Three biased qubits on a chain with XX coupling, and one mode with transverse coupling

With Pauli matrices X, Y, Z and an untruncated oscillator a, in units of a's quantum,
H = 0.25(X₁ + X₂ + X₃) + 0.5(Z₁ + Z₂ + Z₃) + X₁X₂ + X₂X₃ + a†a + 0.6X₂(a + a†).
Bound the ground energy E from below, by sums of squares and by constraints on the ground state's moments.

Bounds are rounded outwards (lower ones down, upper ones up). Gaps and percentages come from the printed numbers.

H is real and commutes with the relabelling (3 → 1, 1 → 3). A Ritz state with up to 8 quanta gives E ≤ −2.86888332, which is S ≈ 0.325 below the uncoupled level at −2.544. Dropping the square A†A with A = 0.6X₂ + a leaves −0.36 + 0.25(X₁ + X₂ + X₃) + 0.5(Z₁ + Z₂ + Z₃) + X₁X₂ + X₂X₃, so E ≥ −2.9039, a gap of 0.11 S.

Any other squares A†A may be dropped too, if what remains acts on the qubits alone. Letting A combine a, a† and qubit operators of the same symmetry gives −2.8722, closing 91% of that gap. Further terms in A, the best pair first, with the runners-up in brackets:
X₂a and X₂a†: −2.8703, 96% closed (in their place, the pair with Z₁Z₂Z₃a would reach about −2.8709 and that with Y₁Z₂Y₃a −2.8712).
iZ₁Y₂Z₃a and iZ₁Y₂Z₃a†: −2.86913, 99% closed (in their place, the pair with Z₁Z₂Z₃a would reach about −2.86913 and that with iY₁Y₂Y₃a −2.86923).

Allowing every A that is linear in the oscillator is the same as minimizing ⟨H⟩ over moments of degree 2 with all ⟨A†A⟩ ≥ 0, and gives −2.8688845. An eigenstate also has ⟨[H, O]⟩ = 0.
A ground state has ⟨O†[H, O]⟩ ≥ 0 as well, since O cannot lower its energy. One case limits the fourth moment:
O = a²: ⟨1.2X₂a†²a + 2a†²a²⟩ ≤ 0.

In the table O runs over the products whose commutator fits the degree, and ⟨Oᵢ†[H, Oⱼ]⟩ is a positive matrix. A row keeps the bound from a subset of its constraints if that came out higher.
constraints | moments | lower bound | gap/S | time
degree 2: squares | 127 | −2.8688845 | 3.6e-6 | 40 ms
and [H, O] | 127 | −2.86888334* | 6.2e-8 | 40 ms
and O†[H, O] | 127 | −2.86888334* | 6.2e-8 | 1 s
degree 4: squares alone | 311 | −2.8688845 | 3.6e-6 | 0.2 s
and O†[H, O] for O = a² | 311 | −2.86888340 | 2.5e-7 | 0.3 s
and [H, O] | 311 | −2.86888334* | 6.2e-8 | 0.4 s
and O†[H, O] | 311 | −2.86888334* | 6.2e-8 | 20 s
*Proved, but the solver was too inaccurate to tell whether these constraints give more.
Squares of degree 4 alone gain nothing, as their quartic terms cannot cancel. The solver's residuals are bounded with the ground state's ‖aᵏψ‖ ≤ 0.6ᵏ, which follows from taking those powers for O. Maximizing ⟨H⟩ under the last row's constraints gives E ≤ −2.8688744 with no trial state.

With ⟨H⟩ held below the Ritz bound, the sixth row encloses these moments of the equal mixture of ground states:
moment | first row's optimum (uncertified) | proved
⟨X₁⟩ | −0.894 | [−0.8937, −0.8936]
⟨Z₁⟩ | −0.404 | [−0.4045, −0.4044]
⟨X₂⟩ | 0.933 | [0.9332, 0.9333]
⟨Z₂⟩ | −0.262 | [−0.2617, −0.2616]
⟨X₁X₂⟩ | −0.888 | [−0.8879, −0.8878]
⟨X₂a⟩ | −0.559 | [−0.5592, −0.5591]
⟨a²⟩ | 0.336 | [0.3355, 0.3356]
⟨a†a⟩ | 0.327 | [0.3266, 0.3267]